Levels of a Martin-type power law for bottomonium, bounded by its classical partition function

In the continuum in three dimensions, H = −0.2∇² + V(r), in GeV and GeV⁻¹, for two quarks of mass 5, with V(r) = 7r^(1/10) − 8. Bound the lowest level E for ℓ = 0, 1, 2, 5, 6, 9 and 10, from integrals of the Boltzmann factor e^(−tV). Errors, in brackets, are relative to the kinetic energy.

Bounds are rounded outwards (lower ones down, upper ones up). Errors come from the printed numbers, unless stated otherwise.

Dividing out r^ℓ makes each of these levels a ground state in D = 3 + 2ℓ dimensions. There the classical partition function is Z = cJ/(0.2t)^(D/2), with J = ∫r^(D−1) e^(−tV) dr and c = 2^(1−D)/Γ(D/2). Golden–Thompson gives e^(−tE) ≤ Z for every t (Symanzik's bound). One can instead bound the kinetic energy by the density's entropy (log-Sobolev), and then use Gibbs' variational principle. That raises the bound to E ≥ (D ln(e/2) − ln Z)/t, which is exact for an oscillator. For comparison, Hardy's inequality gives E ≥ min[V + 0.05(D − 2)²/r²]. From above, ψ = e^(−tV/2) has the energy ⟨V⟩ + 0.05t²⟨V′²⟩, where V′ = 0.7/r^(9/10). Integrals are enclosed in interval arithmetic, and errors are measured from the middle of a validated node count's interval.

For ℓ = 0, D = 3, c = 1/(2√π) and −0.6972 < E < −0.6971, with a kinetic energy near 0.348.
- Hardy's inequality gives the minimum of V + 0.05/r², at r ≈ 0.40, so E ≥ −1.301 (174%).
- Symanzik, at t = 4.6: J ≈ 493.06 and ln Z ≈ 5.0602, so E ≥ −1.101 (116%).
- Log-Sobolev, at t = 4.4: J ≈ 377.73, so tE is at least about 0.9206 − 4.8604, and E ≥ −0.896 (57%). Numerically, Gibbs' step causes 93% of the unrounded error.
- The trial state, at t = 3: ⟨V⟩ ≈ 2.000 and ⟨V′²⟩ ≈ 1.3956, so E ≤ 2.63 (956%).

The log-Sobolev bound in the other sectors:
ℓ | c | t | J | ln Z | lower
1 | 1/(12√π) | 6.9 | 3629.1 | 4.3343 | −0.406 (36%)
2 | 1/(120√π) | 9.3 | 39278 | 3.0465 | −0.097 (26%)
5 | 1/(665280√π) | 16 | 7.7286×10⁷ | −3.3778 | 0.460 (14%)
6 | 1/(17297280√π) | 18 | 1.1578×10⁹ | −5.9756 | 0.587 (13%)
9 | 1/(670442572800√π) | 25 | 3.3363×10¹² | −15.8668 | 0.892 (9.1%)
10 | 1/(28158588057600√π) | 27 | 5.6163×10¹³ | −19.2755 | 0.975 (8.2%)

The other two lower bounds, the trial state's upper bound, and the true level with its uncertified kinetic energy:
ℓ | Hardy | Symanzik | trial state | E between | ⟨T⟩
1 | −0.562 (78%) | −0.625 (95%) | 1.43 (463%) | −0.2749 and −0.2748 | 0.368
2 | −0.191 (51%) | −0.325 (86%) | 1.17 (307%) | 0.0019 and 0.0020 | 0.381
5 | 0.418 (25%) | 0.214 (75%) | 1.137 (152%) | 0.5184 and 0.5185 | 0.406
6 | 0.553 (21%) | 0.341 (73%) | 1.185 (133%) | 0.6400 and 0.6401 | 0.411
9 | 0.868 (15%) | 0.635 (70%) | 1.319 (91%) | 0.9305 and 0.9306 | 0.425
10 | 0.953 (13%) | 0.716 (69%) | 1.373 (85%) | 1.0102 and 1.0103 | 0.429

Hardy beats Symanzik for ℓ = 1, 2, 5, 6, 9 and 10, but never beats log-Sobolev here.